Proving the ground-state spin of a dimer of σ-, π- and δ-bonded ions with 12 electrons as Hund's coupling varies

The cluster has eight orbitals and 12 electrons, with model parameters in eV:
- ion A: orbitals σ, π, π′ and δ at ε = 0; U = 4, J = 0.8
- ion B: orbitals σ, π, π′ and δ at ε = −2; U = 4, J = 0.8
Each atom has Σ εᵢnᵢ + U Σ nᵢ↑nᵢ↓, plus Kanamori's (U − 5J/2)nᵢnⱼ − 2J Sᵢ·Sⱼ + J(c†ᵢ↑c†ᵢ↓cⱼ↓cⱼ↑ + h.c.) for each pair of its orbitals. The hopping −t Σσ (c†ᵢσ cⱼσ + h.c.) has t = 1.2 for A(σ)–B(σ); t = 0.6 for A(π)–B(π) and A(π′)–B(π′); t = 0.15 for A(δ)–B(δ).

Let H(λ) be this Hamiltonian with J multiplied by λ. E(S) is the finite model's lowest energy with 12 electrons and total spin S. Which spin is lowest at each point of 0.4 ≤ λ ≤ 1?

Lower bounds are rounded down, intervals where the spin is proved are rounded inwards, and those that contain a crossing outwards. Percentages come from the printed intervals.

Values on a grid prove nothing in between, but each E is a minimum of functions linear in λ, and so is concave. It therefore lies above the chord through any two lower bounds, between their points, and below the straight line ⟨H(λ)⟩ of any one trial state, whose slope is that state's energy of the J terms per unit λ. The lower bounds below come from verified Cholesky factorizations (the numbers of multiplets are 378 for S = 1 and 70 for S = 2; 0.5 s in all), and the lines from the lowest state at each point, rounded upwards.

λ | E(1) ≥ | line above E(1) | E(2) ≥ | line above E(2) | other spins ≥
0.4 | 85.1308 | 106.156 − 52.5626λ | 85.3856 | 106.8624 − 53.6915λ | 85.2850
0.64 | 72.4720 | 106.3553 − 52.9424λ | 72.4719 | 106.9912 − 53.9362λ | 72.7222
0.7 | 69.2922 | 106.4302 − 53.0541λ | 69.2335 | 107.0417 − 54.0115λ | 69.5747
1 | 53.2796 | 107.0014 − 53.7217λ | 52.9571 | 107.5182 − 54.5609λ | 53.8107

The lines above E(2) from λ = 0.7 and 1 meet at λ ≈ 0.86731, at a height of 60.1970. The nearest rival chord, under E(1), is at 60.3620 there and clears both ends too, so S = 2 on that whole interval. Between λ = 0.7 and 0.64, the chord under E(1) minus the line 107.0417 − 54.0115λ above E(2) goes from 0.05855 to −0.00234, which gives S = 2 from 0.7 down to 0.643. The points were chosen one at a time, each near the middle of a long stretch that was still open. Using every interval's chords and the lines from its two ends, they decide this much:

point added | proved | share of the range left open
0.4 and 1 | S = 1 on (0.4, 0.571); S = 2 on (0.782, 1) | 35%
0.7 | S = 1 on (0.4, 0.625); S = 2 on (0.652, 1) | 4.5%
0.64 | S = 1 on (0.4, 0.63969); S = 2 on (0.64004, 1) | 0.058%

The triplet and the quintet cross somewhere in 0.63969 ≤ λ ≤ 0.64004. At λ = 0.64 their lines' slopes are −52.9424 and −53.9362, so raising λ favours the quintet.